Ground-state bootstrap of two coupled Kerr oscillators and one linear mode with one- and two-photon driving

Bosonic modes a, b and c have, with no cut-off on the number of quanta,
  H = a†²a² − a†a − 2(a†² + a²) + 0.5b†²b² + b†b + (b†² + b²) + 4c†c + 2(c† + c) + 2a†b†ab + 0.25(b†c + c†b).
Bound its lowest eigenvalue E₀ on both sides.

Bounds, including derived ones, are rounded outwards (lower ones down, upper ones up). Widths and growth factors come from the printed numbers.

Means are taken in a ground state, averaged over a → −a and complex conjugation, so they are real. The equations of motion are
  [a, H] = 2a†a² + 2b†ab − 4a† − a
  [b, H] = 2a†ab + b†b² + 2b† + b + 0.25c
  [c, H] = 0.25b + 4c + 2
Stationarity, ⟨[O, H]⟩ = 0, gives
  O = b: 2⟨a†ab⟩ + ⟨b†b²⟩ + 3⟨b⟩ + 0.25⟨c⟩ = 0
  O = c: 0.25⟨b⟩ + 4⟨c⟩ + 2 = 0
  O = a²: 4⟨a†a³⟩ + 4⟨b†a²b⟩ − 8⟨a†a⟩ − 4 = 0
  O = b²: 4⟨a†ab²⟩ + 2⟨b†b³⟩ + 3⟨b²⟩ + 4⟨b†b⟩ + 0.5⟨bc⟩ + 2 = 0
  O = c²: 0.5⟨bc⟩ + 8⟨c²⟩ + 4⟨c⟩ = 0
No operator lowers the ground energy, so ⟨O†[H, O]⟩ ≥ 0:
  O = a: −2⟨a†²a²⟩ − 2⟨a†b†ab⟩ + 4⟨a²⟩ + ⟨a†a⟩ ≥ 0
  O = a†: 2⟨a†²a²⟩ + 2⟨a†b†ab⟩ − 4⟨a²⟩ + 3⟨a†a⟩ + 2⟨b†b⟩ − 1 ≥ 0
  O = b: −2⟨a†b†ab⟩ − ⟨b†²b²⟩ − 2⟨b²⟩ − ⟨b†b⟩ − 0.25⟨c†b⟩ ≥ 0
  O = b†: 2⟨a†b†ab⟩ + ⟨b†²b²⟩ + 2⟨a†a⟩ + 2⟨b²⟩ + 3⟨b†b⟩ + 0.25⟨c†b⟩ + 1 ≥ 0
  O = a†a: 8⟨a²⟩ ≥ 0
  O = a†b: ⟨a†b†²ab²⟩ − 4⟨b†a²b⟩ − 2⟨a†ab²⟩ − 2⟨a†b†ab⟩ − 0.25⟨a†c†ab⟩ + ⟨b†²b²⟩ − 2⟨b²⟩ − 2⟨b†b⟩ − 0.25⟨c†b⟩ ≥ 0

For a short certificate, H equals −7.8 + Σ v†Gv, where the positive pivots of G's Gaussian elimination show that it is a sum of squares:
  v = (b², a², c, a†a, a†², b, b†, 1), G = [0.5, 0, 0, −0.1976, 0, 0, 0, 0.7032; 0, 0.751, 0, 0.05565, 0, 0.0035, 0.00958, −1.981; 0, 0, 4, 0, 0, 0.25, 0, 2; −0.1976, 0.05565, 0, 0.2276, −0.05565, 0.0273, 0.010441, −0.667206; 0, 0, 0, −0.05565, 0.0214, −0.00958, −0.0035, 0.0923; 0, 0.0035, 0.25, 0.0273, −0.00958, 0.8992, 0.2968, 0.0489; 0, 0.00958, 0, 0.010441, −0.0035, 0.2968, 0.1008, −0.0489; 0.7032, −1.981, 2, −0.667206, 0.0923, 0.0489, −0.0489, 7.6564], pivots ≈ 0.50, 0.75, 4.0, 0.15, 9.8×10⁻⁵, 0.87, 9.9×10⁻⁴, 0.034
    v†Gv = a†²a² − 0.1976(a†b†²a + a†ab²) + 0.5b†²b² + 0.037741(a†b†a + a†ab) − 2(a†² + a²) − 1.021212a†a + (b†² + b²) + b†b + 0.25(b†c + c†b) + 4c†c + 2(c† + c) + 7.8
  v = (ab, b†a, a), G = [1.97983, 0.1976, −0.03431; 0.1976, 0.02017, −0.003431; −0.03431, −0.003431, 0.001042], pivots ≈ 2.0, 4.5×10⁻⁴, 4.5×10⁻⁴
    v†Gv = 0.1976(a†b†²a + a†ab²) + 2a†b†ab − 0.037741(a†b†a + a†ab) + 0.021212a†a
So E₀ ≥ −7.8.

By themselves, squares O†O with O above weight 2 add nothing, since their leading terms can't cancel. They count in the rows that impose both ⟨O†O⟩ ≥ 0 and ⟨O†[H, O]⟩ ≥ 0. The weights are 1 for a and b and 2 for c. The table has the least and greatest ⟨H⟩ that the constraints allow, for all O up to a weight, from exactly checked semidefinite duals. The width between them is relative to 0.230, the best upper bound's gain over the best coherent state, whose energy is about −7.252.

constraints | free moments | lower | upper | width | seconds
squares only | 32 | −7.566 | none | — | 0.03
both, weight 2 | 39 | −7.566 | −4.164 | 15 | 0.09
both, weight 3 | 137 | −7.4892 | −7.428 | 0.27 | 1
both, weight 4 | 345 | −7.48229974 | −7.468 | 0.062 | 44

A trial state with 18 oscillator states a mode gives E₀ ≤ −7.48229913. With constraints left out at weight 3, each bound's distance from the opposite end of the best interval, [−7.48229974, −7.48229913], grows by the factor in brackets:

restriction | lower | upper
O above weight 2 only annihilates | −7.561 (×11) | −7.002 (×8.8)
O above weight 2 has at most one creation operator | −7.516 (×4.9) | −7.352 (×2.4)
no O above weight 2 mixes modes | −7.565 (×12) | −5.846 (×30)
⟨O†[H, O]⟩ ≥ 0 only to weight 2, stationarity kept | −7.502 (×2.9) | −7.392 (×1.7)
⟨O†O⟩ only to weight 2 | −7.565 (×12) | −6.364 (×21)

With ⟨H⟩ at most the trial state's energy, the constraints bound other means, beside uncertified values.

mean of | certified at weight 3 | an optimum with squares only
a†a | [2.514, 2.547] | 2.61
b†b | [0.0346, 0.0423] | 0.031
c†c | [0.25103, 0.25113] | 0.25
a†²a² | [5.971, 6.053] | 6.00
a†² + a² | [4.870, 4.902] | 4.88
a†b†ab | [0.0607, 0.0637] | 0.060

The best coherent state, rounded to a = 1.6, b = 0 and c = −0.5, gives E₀ ≤ −7.246. The ratio ⟨a†²a²⟩/⟨a†a⟩² is in [0.920, 0.958], so the number distribution is narrower than Poisson's. The covariance of a†a and b†b is negative, in [−0.048, −0.023].